Completing the square for H₅⁴⁺ as a piece of the face-centred cubic lattice

Nuclei 1–5, each of charge 1, are fixed at (0,1,1), (1,0,1), (2,0,0), (3,0,1) and (4,1,1), in units of 1/√2. An electron in ℝ³, at distances r₁, …, r₅ from them, has H = −½Δ − 1/r₁ − … − 1/r₅ in atomic units. We bound its ground energy E from below by an inequality that holds point by point.

Bounds are rounded outwards (lower ones down, upper ones up), and the proved floor on W also leaves a small margin. Gaps, and the percentages of them closed, come from the printed numbers.

For any real vector field F, ‖∇ψ + Fψ‖² ≥ 0 shows that E is at least the infimum of W = V + ½div F − ½|F|², V being H's potential. With unit vectors uᵢ pointing away from the nuclei, div uᵢ = 2/rᵢ. So F = u₁ + u₂ + u₃ + u₄ + u₅ cancels V exactly, but reaches |F| = 5 far away and proves only E ≥ −12.5.

The point group Cs makes the sites within {1,5} and {2,4} equivalent. The distances are
site | to 1 | to 2 | to 3 | to 4 | to 5
1 | 0 | 1 | 1.73 | 2.24 | 2.83
2 | 1 | 0 | 1 | 1.41 | 2.24
3 | 1.73 | 1 | 0 | 1 | 1.73

Keep those cusps but let F = Σ fᵢuᵢ weaken with tᵢ = rᵢ/(rᵢ + 1.2). Then V + ½div F = Σ [(fᵢ − Zᵢ)/rᵢ + ½uᵢ·∇fᵢ], Zᵢ being the charges. Tuning the coefficients, and then searching among round ones nearby, gives
f₁ = 1 − 0.5t₁ − 1.9t₁² + 1.2t₁t₂ − 0.4t₁t₅,
f₂ = 1 − 2.1t₂ − 2.4t₂² + 1.1t₂t₁ + 1.2t₂t₃ + 1.1t₂t₄ + 1.1t₂t₅,
f₃ = 1 − 2.3t₃ − 2.5t₃² + t₃(t₁+t₅) + 1.8t₃(t₂+t₄),
and the others by symmetry. Far away every t is 1, so Σ fᵢ = 2×(−0.6) + 2×1 + 1.8 = 2.6 and W = −3.38. At some nearer points, in floating point, with W from the two rounded columns before it:
point | all tᵢ | all fᵢ | V + ½div F | ½F² | W
centroid | 0.55 0.39 0.35 0.39 0.55 | 0.28 0.62 0.78 0.62 0.28 | −3.490 | 0.289 | −3.779
midway 1–2 | 0.29 0.29 0.52 0.60 0.68 | 0.71 0.87 0.46 0.09 0.20 | −2.939 | 0.345 | −3.284
midway 2–3 | 0.52 0.29 0.29 0.48 0.62 | 0.27 0.80 0.85 0.36 0.19 | −3.395 | 0.098 | −3.493
midway 2–4 | 0.57 0.37 0.37 0.37 0.57 | 0.23 0.67 0.72 0.67 0.23 | −3.460 | 0.280 | −3.740
midway 1–3 | 0.42 0.29 0.42 0.56 0.64 | 0.50 0.85 0.68 0.20 0.21 | −3.115 | 0.569 | −3.684
At a nucleus W stays finite, but can depend on the direction of approach: −3.11 ± 0.38 at 1, −3.51 ± 0.09 at 2 and −3.03 ± 0.42 at 3. The lowest value that a search finds is −3.899, at the distances 2.2, 1.4, 1.3, 0.42, 1.1 from the nuclei. Points prove nothing between them, so interval arithmetic covers space, up to symmetry, with about 80000 boxes, and proves W ≥ −3.91 in all of them and beyond. Hence E ≥ −3.91.

W is concave in the coefficients, so tuning them is a convex problem. The proved floors below come from unrounded coefficients, tuned with a penalty on their size and a margin far away to spare boxes; the last column is the optimum without those, on sample points and uncertified. If ten million boxes give no proof, the penalty is raised, and the table counts only the last try. Gaps are measured from the top of −3.7013 ≤ E ≤ −3.6968, which 11 Sturmian shells give in 1.7 s.
terms in fᵢ | coefficients | E ≥ | gap/(−E) | boxes | time | optimum
tᵢ | 3 | −5.55 | 50% | 3000 | 0.3 s | −5.52
up to tᵢ² | 6 | −4.73 | 28% | 10000 | 0.5 s | −4.68
up to tᵢ⁴ | 12 | −4.3 | 16% | 80000 | 1.0 s | −4.26
up to tᵢ², tᵢtⱼ | 16 | −3.87 | 4.7% | 200000 | 2.0 s | −3.85
up to tᵢ³, tᵢtⱼ | 19 | −3.783 | 2.3% | 1000000 | 8.7 s | −3.780
up to tᵢ⁴, tᵢtⱼ, tᵢ²tⱼ, tᵢtⱼ² | 42 | −3.745 | 1.3% | 2000000 | 18 s | −3.740

From the optimum −4.68, two more powers of tᵢ close 43% of the gap, and the products tᵢtⱼ instead close 84%. Leaving out one product and its symmetric partners lowers the optimum −3.85 to −3.99 for t₂t₃ (1 apart), but widens the fourth row's optimal gap by under a fifth for t₁t₂ (1 apart), t₁t₃ (1.73 apart), t₁t₄ (2.24 apart), t₁t₅ (2.83 apart) or t₂t₄ (1.41 apart).